Onsager's lower bound for Pm¹⁷⁺

Pm¹⁷⁺ (ruthenium-like promethium) has 44 electrons and a fixed nucleus, with H = Σᵢ(−½∇ᵢ² − 61/rᵢ) + W (continuum, nonrelativistic, atomic units), where W sums 1/rᵢⱼ over 946 pairs. Bound its lowest energy E by replacing W with a one-electron potential.

Bounds are rounded outwards (lower ones down, upper ones up). Gaps and percentages come from the printed numbers.

The Hartree–Fock determinant [Kr] 4d⁸ ³F gives E ≤ −9555. Its repulsion, 2890, is a spherical Hartree energy of 3094 less X = 204 for exchange and self-interaction. Dropping W leaves hydrogenic shells with 2, 8, 18 and 16 electrons, so E ≥ −61²(2/2 + 8/8 + 18/18 + 16/32) ≥ −13024.

Smear each electron into a unit cloud ∝ exp(−|x − xᵢ|²/s²). By Newton's theorem two clouds repel by at most 1/rᵢⱼ, and the 44 clouds minus any screening charge σ have positive Coulomb energy, a square that we drop. If σ is a sum of Gaussians with charges q and radii a,

W ≥ Σᵢu(rᵢ) − D,  u(r) = Σq erf(r/√(a² + s²))/r − 1/(√(2π)s),  D = ΣΣqq′/√(π(a² + a′²)).

The electrons are now independent, so E is at least the sum of the 44 lowest levels of −½∇² − 61/r + u, less D. One Gaussian, with q = 36.9, a = 0.2 and s = 0.063, makes u = 36.9 erf(r/√0.043969)/r − 1/(0.063√(2π)) and D = 36.9²/(0.2√(2π)) ≤ 2716.02. Sturm counts bound the levels from below, per electron: 1s² −1669.47, 2s² −288.43, 2p⁶ −284.25, 3s² −75.61, 3p⁶ −70.60, 3d¹⁰ −58.99, 4s² −36.37, 4p⁶ −34.35, 4d⁸ −30.27, so E ≥ −7307.02 − 2716.02 ≥ −10024.

Mean radii run from 0.025 to 0.63, so let each electron take, at each r, the allowed s that makes u largest. Each row refits the parameters (the first four rows start from the later ones), and its gap is measured from −9555.

Gaussians in σ | total charge | allowed widths | E ≥ | gap | gap/X | seconds
1 | 36.9 | 0.063 | −10024 | 469 | 2.30 | 0.6
4 | 43.94 | 0.055 | −9910 | 355 | 1.74 | 0.8
4 | 44 | 0.033, 0.1 | −9806 | 251 | 1.23 | 0.7
4 | 44.06 | 0.029, 0.065, 0.17 | −9776 | 221 | 1.08 | 0.9
1 | 35.4 | all | −9924 | 369 | 1.81 | 0.5
2 | 41.8 | all | −9769 | 214 | 1.05 | 0.7
3 | 43.6 | all | −9750 | 195 | 0.956 | 2
4 | 43.8 | all | −9748 | 193 | 0.946 | 2

Of the first row's gap, more Gaussians alone remove 24%, free widths alone 21%, and both 59%.

With the single width 0.055, (q, a) = (0.44, 0.058), (6.3, 0.075), (16.8, 0.18), (20.4, 0.5) gives D ≤ 2894.26 and, per electron, the lower bounds 1s² −1641.91, 2s² −277.17, 2p⁶ −269.26, 3s² −74.43, 3p⁶ −69.37, 3d¹⁰ −57.96, 4s² −29.92, 4p⁶ −27.86, 4d⁸ −23.78, so E ≥ −7015.64 − 2894.26 ≥ −9910.

The last row's (q, a) = (1.7, 0.024), (6.2, 0.07), (16.5, 0.19), (19.4, 0.51) gives D ≤ 3029.44 (the unrounded sum of self-energies near 48.0, 219, 572, 294 and cross terms near 161, 165, 72.9, 570, 264, 664). At a few radii, with one term for each Gaussian and the smeared electron's self-energy last, adding the terms as rounded:

r | best s | u(r) | screened charge 61 − ru
0.01 | 0.016 | 64 + 97 + 98 + 43 − 25 = 277 | 58.2
0.02 | 0.018 | 56 + 94 + 97 + 43 − 22 = 268 | 55.6
0.05 | 0.027 | 32.3 + 81.1 + 94.9 + 42.7 − 14.8 = 236.2 | 49.2
0.1 | 0.042 | 16.9 + 56.8 + 87.9 + 42.2 − 9.5 = 194.3 | 41.6
0.2 | 0.071 | 8.5 + 30.9 + 69.0 + 40.5 − 5.6 = 143.3 | 32.3
0.5 | 0.17 | 3.40 + 12.40 + 32.82 + 31.49 − 2.35 = 77.76 | 22.1
1 | 0.37 | 1.70 + 6.20 + 16.49 + 18.92 − 1.08 = 42.23 | 18.8

Its lowest levels, beside those of the bare nucleus:

subshell | electrons | −61²/2n² | level ≥ | running sum
1s | 2 | −1861 | −1598.22 | −3196.44
2s | 2 | −465 | −268.03 | −3732.50
2p | 6 | −465 | −256.24 | −5269.94
3s | 2 | −207 | −71.44 | −5412.82
3p | 6 | −207 | −66.11 | −5809.48
3d | 10 | −207 | −55.98 | −6369.28
4s | 2 | −116 | −25.66 | −6420.60
4p | 6 | −116 | −23.50 | −6561.60
4d | 8 | −116 | −19.58 | −6718.24

So E ≥ −6718.24 − 3029.44 ≥ −9748, and the gap of 193 is 2.0% of the upper bound's size and 6.7% of the repulsion. Deleting each Gaussian in turn, without refitting, costs 46, 269, 697 and 317.

Evaluating each step in the determinant splits the gap (uncertified):

source | first row | last row
smearing | 205 | 84
square: clouds about their spherical mean | 148 | 106
square: that mean minus σ | 100 | 1
the rest: orbital relaxation, mesh and rounding | 16 | 2

The hole energy, u minus the potential of σ, stands in for exchange. Per electron:

orbital | ⟨r⟩ | s there | exchange | hole energy | ratio
1s | 0.025 | 0.020 | −21.2 | −32.3 | 1.5
2s | 0.11 | 0.045 | −8.51 | −14.9 | 1.8
2p | 0.090 | 0.039 | −8.43 | −16.5 | 2.0
3s | 0.27 | 0.091 | −4.06 | −7.37 | 1.8
3p | 0.26 | 0.088 | −3.91 | −7.71 | 2.0
3d | 0.24 | 0.082 | −3.70 | −8.06 | 2.2
4s | 0.60 | 0.20 | −1.89 | −3.53 | 1.9
4p | 0.61 | 0.21 | −1.72 | −3.52 | 2.0
4d | 0.63 | 0.21 | −1.47 | −3.39 | 2.3

Summed over the determinant's electrons, hole energies overshoot exchange by 22, 61, 73 and 29 in shells n = 1, 2, 3 and 4. The gap is 10 times the 4d orbital's binding energy, 18.6, far too coarse for ionization energies.